Rabi model: bounds on ⟨a†a⟩

A doublet (σz = ±1, σ₊ = σ₋† = |↑⟩⟨↓|) couples to an untruncated oscillator a. In units of a's quantum,
H = a†a + 2.5σz + 1.5(a + a†)(σ₊ + σ₋).
Enclose ⟨a†a⟩ in the lowest of the states that H connects to |0,↓⟩ (no quanta).

Bounds are rounded outwards (lower ones down, upper ones up), and pivots are rounded down. Widths come from the printed numbers.

aσ₊ annihilates |0,↓⟩, and a†σ₊ and a†σ₋ alternately generate |0,↓⟩, |1,↑⟩, |2,↓⟩, |3,↑⟩, |4,↓⟩, …. In this chain d(n) = ⟨n|H|n⟩ and β(n) = ⟨n−1|H|n⟩², counting sites from 0.
|2j,↓⟩: d(2j) = 2j − 2.5, β(2j) = 2.25(2j).
|2j+1,↑⟩: d(2j+1) = (2j+1) + 2.5 = 2j + 3.5, β(2j+1) = 2.25(2j+1).
Thus d = −2.5, 3.5, −0.5, 5.5, 1.5, 7.5, 3.5, 9.5, … and β = 0, 2.25, 4.5, 6.75, 9, 11.25, 13.5, 15.75, ….

The lowest state is a trial state for H + εa†a, whose lowest level therefore obeys E(ε) ≤ E(0) + ε⟨a†a⟩. So E(0) is needed from above, and E(±ε) from below. The state ψ = (200, −84, 121, −54, 50, −21, 15, −6, 4, −1) has Σψ² = 67832 and Σdψ² = −100000 + 24696 − 7320.5 + 16038 + 3750 + 3307.5 + 787.5 + 342 + 88 + 11.5 = −58300, and the links subtract 2(16800√2.25 + 10164√4.5 + 6534√6.75 + 2700√9 + 1050√11.25 + 315√13.5 + 90√15.75 + 24√18 + 4√20.25) ≥ 153986.2, so ⟨H⟩ ≤ (−58300 − 153986.2)/67832 ≤ −3.1295. Its own value of a†a, (7056 + 29282 + 8748 + 10000 + 2205 + 1350 + 252 + 128 + 9)/67832 ≈ 0.870, is no bound.

For ε = 0.05, d(2j) = 2.1j − 2.5 and d(2j+1) = 2.1j + 3.55. For any weight q > 0, a link can lower the energy by at most qψ(n)² + (β/q)ψ(n−1)², by a completed square. So H ≥ diag R, with R(n) = d(n) − q(n) − β(n+1)/q(n+1) and q(0) = 0. The weights q(2j) = 0.6(2j) and q(2j+1) = 0.75(2j+1) give
R(2j) = 2.1j − 2.5 − 0.6(2j) − 3 = 0.9j − 5.5,
R(2j+1) = 2.1j + 3.55 − 0.75(2j+1) − 3.75 = 0.6j − 0.95.
Beyond site 9, R(n) ≥ R(10) = −1 ≥ x = −3.0909, so there the pivots of H − x, eliminated inwards by p(n) = d(n) − x − β(n+1)/p(n+1), are at least q(n). From q(10) = 6, rounding down:
p(9): 15.0409 − 22.5/6 → 11.2909
p(8): 8.9909 − 20.25/11.2909 → 7.1974
p(7): 12.9409 − 18/7.1974 → 10.4399
p(6): 6.8909 − 15.75/10.4399 → 5.3822
p(5): 10.8409 − 13.5/5.3822 → 8.3326
p(4): 4.7909 − 11.25/8.3326 → 3.4407
p(3): 8.7409 − 9/3.4407 → 6.1251
p(2): 2.6909 − 6.75/6.1251 → 1.5888
p(1): 6.6409 − 4.5/1.5888 → 3.8085
p(0): 0.5909 − 2.25/3.8085 → 0.0001
All are positive, so E(0.05) ≥ −3.0909.

For ε = −0.05, d(2j) = 1.9j − 2.5 and d(2j+1) = 1.9j + 3.45. The same q gives R(2j) = 0.7j − 5.5 and R(2j+1) = 0.4j − 1.05. Beyond site 9, R(n) ≥ R(10) = −2 ≥ x = −3.1793, and from q(10) = 6:
p(9): 14.2293 − 22.5/6 → 10.4793
p(8): 8.2793 − 20.25/10.4793 → 6.3469
p(7): 12.3293 − 18/6.3469 → 9.4932
p(6): 6.3793 − 15.75/9.4932 → 4.7202
p(5): 10.4293 − 13.5/4.7202 → 7.5692
p(4): 4.4793 − 11.25/7.5692 → 2.993
p(3): 8.5293 − 9/2.993 → 5.5222
p(2): 2.5793 − 6.75/5.5222 → 1.3569
p(1): 6.6293 − 4.5/1.3569 → 3.3129
p(0): 0.6793 − 2.25/3.3129 → 0.0001
So E(−0.05) ≥ −3.1793.

Hence ⟨a†a⟩ ≥ (−3.0909 + 3.1295)/0.05 = 0.772 and ⟨a†a⟩ ≤ (−3.1295 + 3.1793)/0.05 = 0.996. With more digits in the energies, and ⟨a†a⟩ ≈ 0.872 as the scale:
last site kept | ε | lower | upper | width/⟨a†a⟩
4 | ±0.1 | −0.51 | 6.01 | 7.5
4 | ±0.01 | −20.7 | 25.1 | 53
4 | ±0.001 | −226 | 230 | 523
9 | ±0.1 | 0.70 | 1.14 | 0.50
9 | ±0.01 | 0.842 | 0.904 | 0.071
9 | ±0.001 | 0.77 | 0.97 | 0.23
16 | ±0.1 | 0.70 | 1.14 | 0.50
16 | ±0.01 | 0.851 | 0.894 | 0.049
16 | ±0.001 | 0.8702 | 0.8744 | 0.0048

The curvature −E″(0) ≈ 4.2 adds about 4.2|ε| to the width at small ε, while errors in the energies are divided by |ε|. From the row with last site 16 and ε = ±0.001, 0.8702 ≤ ⟨a†a⟩ ≤ 0.8744.